Eight neutrons in the 0j15/2 shell with an attraction in J = 10 pairs alone: bounds on the lowest I = 9 level

Eight neutrons occupy one j = 15/2 orbit, a finite basis of 16 states. In MeV,
H = −n₁₀,
where n_J counts the pairs of angular momentum J = 0, 2, …, 14. The lowest level thus has as many J = 10 pairs as its quantum numbers permit. Bound E, the lowest of the 29 levels with total spin I = 9.

Bounds are rounded outwards (lower ones down, upper ones up), and the certificate's collected terms down. Gaps and percentages come from the printed numbers.

⟨H⟩ depends only on the mean n_J ≥ 0, so minimizing it under any conditions that every state obeys bounds E from below. There are 8·7/2 = 28 pairs, so E ≥ 28·(−1) = −28. Written as a sum over pairs, I² fixes X = 6 n₂ + 20 n₄ + 42 n₆ + 72 n₈ + 110 n₁₀ + 156 n₁₂ + 210 n₁₄ at I(I + 1) + 8·6·j(j + 1) = 90 + 3060 = 3150. These sum rules give −27.30, at n₁₀ = 273/10 and n₁₄ = 7/10.

The square of the rank-k multipole operator (k = 2, …, 15) can't be negative. Recoupled into pairs, it is G_k = 8 + 2 Σ R_k(J) n_J ≥ 0, with R_k(J) = −16{15/2 15/2 J; 15/2 15/2 k} (a 6j symbol). With v particles unpaired (the seniority), the quasi-spin Casimir gives n₀ = (8 − v)(10 − v)/32. The levels divide into 5 with v = 4, 14 with v = 6 and 10 with v = 8, so n₀ ≤ 3/4.

Of these 15 inequalities the minimum violates six. Each step imposes the violated one that raises the bound most. Only the closest runners-up are named, and bounds come from the unrounded minima.
1. G₂ = 8 + (3570 n₀ + 3074 n₂ + 2010 n₄ + 602 n₆ − 798 n₈ − 1710 n₁₀ − 1526 n₁₂ + 490 n₁₄)/1785 is −18.0 there. Imposing G₂ ≥ 0 gives E ≥ −18.56, at n₀ = 229/55, n₁₀ ≈ 18.56 and n₁₄ = 132/25. In its place, G₁₁ (which was −9.2) would give −19.13, G₁₀ (which was −10) would give −21.05 and G₆ (which was −8.2) would give −21.40.
2. G₅ = 8 − (25194 n₀ + 9386 n₂ − 8758 n₄ − 7462 n₆ + 6738 n₈ + 4914 n₁₀ − 9438 n₁₂ + 11154 n₁₄)/12597 is −12.2 there. Imposing G₅ ≥ 0 gives E ≥ −16.68, at n₂ ≈ 0.197, n₄ ≈ 5.38, n₁₀ ≈ 16.68 and n₁₄ ≈ 5.75. In its place, G₁₁ (which was −12) would give −18.10, n₀ ≤ 3/4 would give −18.15 and G₁₃ (which was −2.0) would give −18.46.
3. G₆ = 8 + (125970 n₀ + 21242 n₂ − 55590 n₄ + 4802 n₆ + 39882 n₈ − 36270 n₁₀ + 16354 n₁₂ − 38870 n₁₄)/62985 is −9.8 there. Imposing G₆ ≥ 0 gives E ≥ −14.11, at n₀ ≈ 2.20, n₄ ≈ 3.28, n₁₀ ≈ 14.11, n₁₂ ≈ 4.33 and n₁₄ ≈ 4.08. In its place, G₁₁ (which was −6.4) would give −15.17.
4. G₁₁ ≈ 8 − 2 n₀ + 1.0073 n₂ − 0.7545 n₄ + 0.5643 n₆ − 0.1978 n₈ − 0.6286 n₁₀ − 0.1167 n₁₂ − 0.0035 n₁₄ is −8.3 there. Imposing G₁₁ ≥ 0 gives E ≥ −14.00, at n₀ ≈ 0.564, n₂ ≈ 3.45, n₄ ≈ 1.29, n₁₀ ≈ 13.99, n₁₂ ≈ 4.87 and n₁₄ ≈ 3.83. In its place, n₀ ≤ 3/4 would give −14.01.
5. G₁₀ = 8 + (1560090 n₀ − 747270 n₂ + 527850 n₄ − 449190 n₆ + 474810 n₈ − 515014 n₁₀ − 244902 n₁₂ − 12054 n₁₄)/780045 is −4.1 there. Imposing G₁₀ ≥ 0 gives E ≥ −12.37, at n₀ ≈ 0.805, n₄ ≈ 0.982, n₆ ≈ 4.76, n₈ ≈ 1.90, n₁₀ ≈ 12.36, n₁₂ ≈ 1.42 and n₁₄ ≈ 5.77.
6. Imposing n₀ ≤ 3/4 gives E ≥ −12.34, at n₀ = 3/4, n₂ ≈ 0.177, n₄ ≈ 1.07, n₆ ≈ 4.40, n₈ ≈ 1.98, n₁₀ ≈ 12.33, n₁₂ ≈ 1.59 and n₁₄ ≈ 5.69.
Now all 15 hold. For a certificate, subtract the conditions with rounded multipliers, collect terms, and give all 28 pairs the lowest coefficient:
H ≥ H − 0.2769 G₂ − 0.2461 G₅ − 0.2769 G₆ − 0.3319 G₁₁ − 0.4217 G₁₀ − 0.4591 (3/4 − n₀) − 0.003126 (X − 3150)
≥ −2.9255 − 0.3359 n₀ − 0.3360 n₂ − 0.3360 n₄ − 0.3361 n₆ − 0.3361 n₈ − 0.3361 n₁₀ − 0.3361 n₁₂ − 0.3361 n₁₄
≥ −2.9255 − 28·0.3361 ≥ −12.34.
Leaving out one group at a time, the linear program falls to −17.86 without the even-rank G_k, to −14.79 without the odd-rank G_k and to −12.37 without seniority.

Trial states in this sector bound E from above. One of greatest G₂, with n_J ≈ 0.17, 2.24, 3.07, 3.21, 3.71, 3.64, 4.39, 7.56, gives E ≤ −3.63. The best I = 9 vector in 348 determinants (0.1 s), with n_J ≈ 0.25, 1.27, 2.20, 2.93, 3.61, 7.46, 4.87, 5.40, gives E ≤ −7.45. The best vector's excess of 4.89 MeV over −12.34 comes from the certificate's terms (multiplier times value in the unrounded state), led by 0.4217·2.75 for G₁₀ (24%), 0.2461·3.85 for G₅ (19%), 0.3319·2.78 for G₁₁ (19%), 0.2769·3.13 for G₆ (18%) and 0.2769·2.71 for G₂ (15%).

For O of the form a†a†a† (T1) or a†a†a (T2), the three-body terms of O†O + OO† ≥ 0 cancel, which leaves 40 matrix conditions on the n_J, of size ≤ 8. Step 6 violates 27, above all T2 at rank 19/2. That one implies −77 n₀ + 172 n₂ − 39 n₄ + 65 n₆ + 12 n₈ − 43 n₁₀ + 27 n₁₂ − 2 n₁₄ ≥ 0, where step 6 has −258, and this cut alone gives −11.63. With all 40, a minimum (uncertified) has n_J ≈ 0.54, 1.03, 1.68, 3.25, 2.84, 9.21, 4.17, 5.26.
conditions | E ≥ | gap | time
sum rules | −27.30 | 778% | <1 ms
linear program | −12.34 | 192% | 2 ms
+ T1 | −10.67 | 126% | 40 ms
+ T2 | −9.21 | 69% | 80 ms
Gaps to the upper bound are shares of the 2.55 MeV of binding below −4.90, the mean energy of all states. So −9.21 ≤ E ≤ −7.45 MeV, with the lower bound from the T2 row, whose own certificate isn't printed.

Adding ⟨H⟩ ≤ −7.45 and extremizing each n_J encloses its mean in the true lowest state.
J | linear program | + T1, T2
0 | 0.00 to 0.75 | 0.00 to 0.75
2 | 0.00 to 4.43 | 0.34 to 2.82
4 | 0.00 to 5.31 | 0.96 to 3.41
6 | 0.00 to 8.52 | 1.00 to 5.76
8 | 0.00 to 8.25 | 1.76 to 5.78
10 | 7.45 to 12.34 | 7.45 to 9.21
12 | 0.00 to 10.63 | 2.72 to 7.71
14 | 2.34 to 9.07 | 3.76 to 6.88
An average state has n₁₀ = 4.9, so the lowest one has at least 1.5 times as many J = 10 pairs.